Weighted cluster bounds for the Kondo–Hubbard model on a chain with triangles, four-rings and three sites per cell at n = 1

Spin-½ electrons move on an infinite one-dimensional lattice with sites A, B and C in each cell. Each site i also has a localized spin ½, labelled i′. Each cell's bonds, with the far end's cell offset in brackets, are of four types:
  α: A–B
  β: A–C, B–C
  γ: A–B(1)
  δ: C–C(1)
Coordination numbers are 3 for A and B, and 4 for C.

  H = −Σ_bonds t T_ij + Σ_sites [U d_i + J_K S_i·S_i′],

with T_ij = Σ_σ (c†_iσ c_jσ + h.c.), n_i = n_i↑ + n_i↓, d_i = n_i↑ n_i↓ and S_i the spin at i. Here t = 1, U = 6 and J_K = 1. There is n = 1 electron per site, and e is the ground-state energy per site. How well do clusters of 2 to 5 sites, and stars, bound e from below?

Bounds are rounded outwards (lower ones down, upper ones up), and levels are rounded down unless marked “about”. Unless stated otherwise, gaps and percentages come from the printed numbers.

Single bonds. Sharing each site's terms equally among its bonds writes H − μ Σ n_i, with μ = 3, as a sum of two-site operators h.
  α, 1 per cell (1 = A, 2 = B): h = −T_12 + (1/3)(S_1·S_1′ + S_2·S_2′) + 2(d_1 + d_2) − (n_1 + n_2). With N = 0 to 4 electrons the lowest levels are 0, −13/12 − (1/6)√43 ≥ −2.1763, −3.2989, −13/12 − (1/6)√43 ≥ −2.1763 and 0.
  β, 2 per cell (1 = A, 2 = C): h = −T_12 + (1/3) S_1·S_1′ + 2 d_1 + 0.25 S_2·S_2′ + 1.5 d_2 − n_1 − 0.75 n_2. The levels are 0, −2.0465, −3.1005, −2.0465 and 0.
  γ, 1 per cell (1 = A, 2 = B): the same h as α.
  δ, 1 per cell (1 = C, 2 = C): h = −T_12 + 0.25(S_1·S_1′ + S_2·S_2′) + 1.5(d_1 + d_2) − 0.75(n_1 + n_2). The levels are 0, −0.8125 − 0.125√73 ≥ −1.8806, −2.9134, −0.8125 − 0.125√73 ≥ −1.8806 and 0.
A cell has ⟨Σ n_i⟩ = 3, so e ≥ [−3.2989 + 2 × (−3.1005) − 3.2989 − 2.9134 + 3 × 3]/3 = −2.2374.

Stars. Give each site its own terms, with μ = 3, and half of each of its bonds. Its neighbours then enter through a single orbital 2, with hopping ½√(Σt²).
  A and B: Σt² = 3 × 1², so h = −√0.75 T_12 + S_1·S_1′ + 6 d_1 − 3 n_1, with lowest levels 0, −1.875 − 0.125√273 ≥ −3.9404, −4.0678, −1.875 − 0.125√273 ≥ −3.9404 and 0 for N = 0 to 4.
  C: Σt² = 4 × 1², so h = −T_12 + S_1·S_1′ + 6 d_1 − 3 n_1, with lowest levels 0, −4, −4.2127, −4 and 0 for N = 0 to 4.
So e ≥ [2 × (−4.0678) − 4.2127 + 3 × 3]/3 = −1.1161.

Upper bounds come from trial states. Uncorrelated sites, filled at random so as to minimize just the on-site terms, have energy −0.75. A Fermi sea among frozen local spins (hardly any net spin) gives e ≤ −0.6607. Matrix-product states of bond dimension 16, 40 and 100 give e ≤ −0.9931, −1.0098 and −1.0127. A gap is the distance from a lower bound to −1.0127, relative to the energy −0.75 + 1.0127 = 0.2627 gained over the uncorrelated sites.

Anderson's clusters. Averaging a ground state over the lattice's symmetries keeps its energy and gives equivalent terms equal means. The equivalent sites are A ~ B. So if a cluster operator h has the same total coefficient, for each type of term, as one cell of H − μ Σ n_i, then 3e − 3μ = ⟨h⟩, which is at least the lowest level λ of h over all sectors of particle number and Sᶻ. Each bound has its own best μ, and a cluster's means refer to a mixture of the lowest states of h with the right density. Several clusters (I, II, …) may share h, and then their λ add. In equal sharing, each of them counts once for every symmetric copy that it has per cell. The table gives the lower bound on e when each total is shared equally, and when the shares are optimized. Sites are named by position, so B1 is site B of cell 1.
row | sites | shape | bonds | largest sector | equal weights | optimized | gap | seconds
(a) | A0 B0 C0; A0 C0 B1; A0 C0 C1 | triangle; path; path | 1α 2β; 1β 1γ; 1β 1δ | 56 | −1.7213 | −1.3976 | 147% | 0.5
(b) | A0 B0 C0; A0 B0 B1; A0 C0 C1 | triangle; path; path | 1α 2β; 1α 1γ; 1β 1δ | 56 | −1.5906 | −1.4221 | 156% | 0.5
(c) | A0 B0 C0 B1; A0 C0 B1 C1 | triangle, one dangling site; 4-ring | 1α 2β 1γ; 2β 1γ 1δ | 346 | −1.4386 | −1.2058 | 74% | 2
(d) | A0 B0 C0 B1; A0 B0 C0 C1 | triangle, one dangling site; triangle, one dangling site | 1α 2β 1γ; 1α 2β 1δ | 346 | −1.4323 | −1.1886 | 67% | 1
(e) | A0 B0 C0 B1 C1 | triangle, 4-ring | 1α 3β 1γ 1δ | 2252 | −1.1974 | −1.1425 | 49% | 3
Optimized, (d) with 4 sites beats every equal-weight row. No row reaches the star bound.

Number the sites as listed, from 1. Row (c) has bonds α 12, β 13 23, γ 14 in I and β 12 34, γ 13, δ 24 in II. Its optimized weights, at μ = 2.72, round to
  h on I = −T_12 − 0.99 T_13 − 0.2 T_23 − 0.88 T_14 + 1.75 S_1·S_1′ + 0.06 S_4·S_4′ + 9.46 d_1 + 1.62 d_2 + 0.57 d_4 − 0.08 d_3 − 4.59 n_1 − 0.82 n_2 − 0.14 n_4 − 0.03 n_3.
  h on II = −0.81(T_12 + T_34)/2 − 0.12 T_13 − T_24 + 0.19(S_1·S_1′ + S_3·S_3′)/2 + (S_2·S_2′ + S_4·S_4′)/2 + 0.35(d_1 + d_3)/2 + 6.08(d_2 + d_4)/2 + 0.11(n_1 + n_3)/2 − 2.69(n_2 + n_4)/2.
With 0, 1, 2, … electrons the lowest levels are about 0.00, −6.37, −7.36, −7.609, −7.615, −7.620, −7.10, −6.21, 0.41 on I; 0.00, −2.68, −4.09, −4.165, −4.165, −3.88, −3.51, −1.76, 1.27 on II. The proved minima give e ≥ [−7.6198 − 4.1651 + 2.72 × 3]/3 = −1.2083. A separate certificate, not shown, has less rounded coefficients, and its own minima over all particle numbers give −1.2058.

Row (d) has bonds α 12, β 13 23, γ 14 in I and α 12, β 13 23, δ 34 in II. In its certificate, at μ = 2.98, h is the sum over rows of the coefficient times the average of the operators.
operators | equal share | mean at equal shares (uncertified) | optimized coefficient, rounded
T_ij on α bonds, total −1:
  I: T_12 | 1/2 | 0.37 | −0.92
  II: T_12 | 1/2 | 0.52 | −0.08
T_ij on β bonds, total −2:
  I: T_13 | 1/4 | 0.41 | −0.91
  I: T_23 | 1/4 | 0.60 | −0.14
  II: T_13, T_23 | 1/2 | 0.39 | −0.95
S_i·S_i′ on A and B, total 2:
  I: S_1·S_1′ | 1/5 | −0.28 | 1.9
  I: S_2·S_2′ | 1/5 | −0.64 | 0
  I: S_4·S_4′ | 1/5 | −0.31 | 0.1
  II: S_1·S_1′, S_2·S_2′ | 2/5 | −0.65 | 0
d_i on A and B, total 12:
  I: d_1 | 1/5 | 0.12 | 9.83
  I: d_2 | 1/5 | 0.04 | 1.04
  I: d_4 | 1/5 | 0.11 | 0.49
  II: d_1, d_2 | 2/5 | 0.04 | 0.64
S_i·S_i′ on C, total 1:
  I: S_3·S_3′ | 1/3 | −0.63 | 0
  II: S_3·S_3′ | 1/3 | −0.19 | 0.92
  II: S_4·S_4′ | 1/3 | −0.21 | 0.08
d_i on C, total 6:
  I: d_3 | 1/3 | 0.04 | −0.05
  II: d_3 | 1/3 | 0.14 | 5.22
  II: d_4 | 1/3 | 0.13 | 0.83
n_i on A and B, total −5.96:
  I: n_1 | 1/5 | 1.00 | −4.74
  I: n_2 | 1/5 | 1.00 | −0.54
  I: n_4 | 1/5 | 1.01 | −0.09
  II: n_1, n_2 | 2/5 | 1.00 | −0.59
n_i on C, total −2.98:
  I: n_3 | 1/3 | 0.99 | −0.02
  II: n_3 | 1/3 | 1.00 | −2.6
  II: n_4 | 1/3 | 1.01 | −0.36
The terms that leave no choice add −T_14 on I; −T_34 on II.
The levels are about 0.00, −6.59, −7.28, −7.498, −7.500, −7.498, −7.02, −6.38, 0.53 on I; 0.00, −3.72, −4.49, −4.81, −5.009, −5.011, −4.91, −4.15, −0.41 on II. The proved minima give e ≥ [−7.5003 − 5.0108 + 2.98 × 3]/3 ≥ −1.1904. A separate certificate with less rounded coefficients gives −1.1886. Equal weights let ⟨S_3·S_3′⟩ in II exceed ⟨S_3·S_3′⟩ in I by 0.44, and the optimum brings both to about −0.35.

Reweighting (d) gains 0.2437, or 58% of its gap at equal weights. By the unrounded bounds of separate runs, reweighting only S_i·S_i′ gives 31% of that gain, only d_i gives 23%, only T_ij gives 2% and only n_i gives under 1%. Reweighting all but S_i·S_i′ gives 64%, all but d_i gives 55%, all but T_ij gives 49% and all but n_i gives 71%.

The gap 0.1759 of (d) splits among the terms of H by the difference of their uncertified means:
term | coefficient per site | mean in the bound | in the best trial state | part of the gap
T_ij on α bonds | −1/3 | 0.461 | 0.352 | 0.036
T_ij on β bonds | −2/3 | 0.504 | 0.344 | 0.107
T_ij on γ bonds | −1/3 | 0.585 | 0.366 | 0.073
T_ij on δ bonds | −1/3 | 1.210 | 0.365 | 0.282
S_i·S_i′ on A and B | 2/3 | −0.572 | −0.662 | −0.060
d_i on A and B | 4 | 0.051 | 0.035 | −0.064
S_i·S_i′ on C | 1/3 | −0.349 | −0.632 | −0.094
d_i on C | 2 | 0.097 | 0.045 | −0.104

Result: −1.1161 ≤ e ≤ −1.0127, a gap of 39%. The lower bound comes from the stars, as worked above.